Weighted clusters for a compass-type model on a four-coordinated cubic net, K = (1, 0.5)

Spins 1/2 with Pauli matrices σ = (X, Y, Z) sit on an infinite four-coordinated cubic net. Its 3D cell has twelve sites (A1 to A12), and A2(−1,0,0) is A2 shifted by (−1,0,0) cells. Each cell's 24 bonds form two symmetry classes:
class 1, K₁ = 1: x-bonds A1–A2, A1–A2(−1,0,0), A3–A6, A3–A6(0,−1,0), A4–A5, A4–A5(0,0,−1), A7–A10, A7–A10(0,1,0), A8–A9, A8–A9(−1,0,0), A11–A12, A11–A12(0,0,−1) (making chains)
class 2, K₂ = 0.5: y-bonds A1–A4, A1–A7, A2–A3, A2–A11, A3–A11(1,1,1), A4–A7(−1,1,1), A5–A6, A5–A8, A6–A8(1,−1,1), A9–A10(0,2,2), A9–A12(0,3,0), A10–A12(−1,0,−1) (making chains)
H = Σ K σᵞᵢσᵞⱼ counts each bond once. Here γ is the bond's own axis. Bound the ground-state energy per site, e.

Bounds are rounded outwards (lower ones down, upper ones up). Gaps and percentages come from the printed numbers.

Let k₁, k₂ be the means of ⟨σᵞσᵞ⟩ over each class. Then e = k₁ + 0.5 k₂. A site's half of its bonds splits by axis into anticommuting sums, with norms (1, 0.5) at A1. Their squares add, so e ≥ −√(1² + 0.5²) ≥ −1.1181.

Any state bounds e from above. These repeat a unit along the given cell vectors, perhaps with commuting or disjoint gates on top, so that interval arithmetic can evaluate them on the infinite lattice.
optimized unit | repeated by | e ≤
twelve unentangled spins | (1,0,0) (0,1,0) (0,0,1) | −1 + 10⁻⁶
twelve spins with 24 commuting gates exp(−iθSᶻSᶻ), one a bond, in local axes | (1,0,0) (0,1,0) (0,0,1) | −1.0310
two 12-site clusters | (1,0,0) (0,1,0) (0,0,2) | −1.0130
two 12-site clusters joined by six 4-site gates | (1,0,0) (0,1,0) (0,0,2) | −1.0182

For Anderson's cluster bound, spread one cell's total couplings, 12 for k₁ and 6 for k₂, over the matching terms in a cluster, to make an operator W. Averaged over its symmetry copies, ⟨W⟩ = 12e in the ground state, so e ≥ λ/12 for its lowest eigenvalue λ. The weights can be tuned, and other terms added with weights that cancel over equivalent places, since neither changes that average. These are five of 36 clusters tried with tuned weights, each the best trade-off of bound and simplicity in its size range, except IV, picked as a weaker contrast:
I, a hexagon: A1, A2, A3, A6, A5, A4
II, a class-1 bond with four of its six neighbours and two further sites: A1, A2, A7, A11, A3, A4, A5, A6
III, a class-1 bond with its six neighbours and two further sites: A1, A2, A7, A11, A1(1,0,0), A2(−1,0,0), A3, A4, A5, A6
IV, a 9-site ring with two of its 18 neighbours: A1, A2, A11, A12, A11(0,0,1), A3(−1,−1,0), A6(−1,−1,0), A3(−1,0,0), A2(−1,0,0), A3(−1,−1,−1), A2(0,0,1)
V, a class-1 bond with its six neighbours and four further sites: A1, A2, A7, A11, A1(1,0,0), A2(−1,0,0), A3, A4, A5, A6, A3(−1,0,0), A4(1,0,0)

The table has certified lower bounds on e, with the number of free weights in brackets. The gap is from a row's best bound to the best trial state's energy, relative to that energy's magnitude, 1.0310.
cluster | sites | bonds by class | equal weights | tuned weights | added pair terms | added four-site terms | gap | seconds
I | 6 | 3+3 | −1.0774 | none free | none free | none free | 4.5% | <0.1
II | 8 | 3+5 | −1.0858 | −1.0591 (3) | −1.0591 (18) | not run | 2.7% | 0.3
III | 10 | 5+5 | −1.0583 | −1.0455 (4) | −1.0455 (27) | not run | 1.4% | 0.5
IV | 11 | 6+5 | −1.1053 | −1.0774 (4) | −1.0774 (39) | not run | 4.5% | 2
V | 12 | 5+7 | −1.0587 | −1.0432 (5) | −1.0432 (42) | not run | 1.2% | 3
On V, tuned weights close 56% of the gap from −1.0587 and added pair terms none. The 10 sites of III beat the 11 of IV by 0.0319.

Number the sites of V from 1 to 12. Each row's terms share its weight evenly.
for | terms | equal weight | mean in a ground state of that W | tuned weight
k₁ | 1–2 | 2.4 | −0.921 | 7.1
k₁ | 1–6, 2–5 | 4.8 | −0.895 | 2.6
k₁ | 7–10, 8–9 | 4.8 | −0.969 | 2.3
k₂ | 1–3, 2–4 | 12/7 | −0.254 | 2.3
k₂ | 1–8, 2–7 | 12/7 | −0.151 | 3
k₂ | 5–12, 6–11 | 12/7 | −0.401 | 0.4
k₂ | 9–10 | 6/7 | −0.193 | 0.3
Equal weights let k₂ be −0.401 on 5–12 but −0.151 on the equivalent 1–8. Tuning gives these two terms the weights 0.20 and 1.5, and both means become −0.204 in a mixture of the tuned W's lowest states. With these rounded weights, interval Cholesky factorization proves W ≥ −12.5176, so e ≥ −1.0432.

So −1.0432 ≤ e ≤ −1.0310, which is 0.0310 to 0.0432 below the unentangled state's −1.
uncertified mean | optimum of cluster V | best trial state | difference × coefficient in e
k₁ | −0.9412 | −0.9695 | −0.0283
k₂ | −0.2038 | −0.1231 | 0.0404
The last column adds up to 0.0121, which differs from cluster V's gap of 0.0122 owing to rounding.

Retuning cluster III, without added terms, at other values of K₂ gives these bounds, beside its uncertified means:
K₂ | e ≥ | k₁ | k₂
−0.1 | −1.0014 | −1.00 | 0.03
0.1 | −1.0014 | −1.00 | −0.03
0.3 | −1.0140 | −0.98 | −0.10
0.7 | −1.1051 | −0.84 | −0.38
0.9 | −1.2001 | −0.69 | −0.57
1.3 | −1.4820 | −0.43 | −0.81
Used as a trial state at another K₂, the original ground state has energy e + (k₂)(K₂ − 0.5), which can't be below that row's bound. Since e ≤ −1.0310, K₂ = 0.7 gives k₂ ≥ (−1.1051 + 1.0310)/0.2 ≥ −0.371 and K₂ = 0.3 gives k₂ ≤ (−1.0140 + 1.0310)/(−0.2) ≤ −0.085.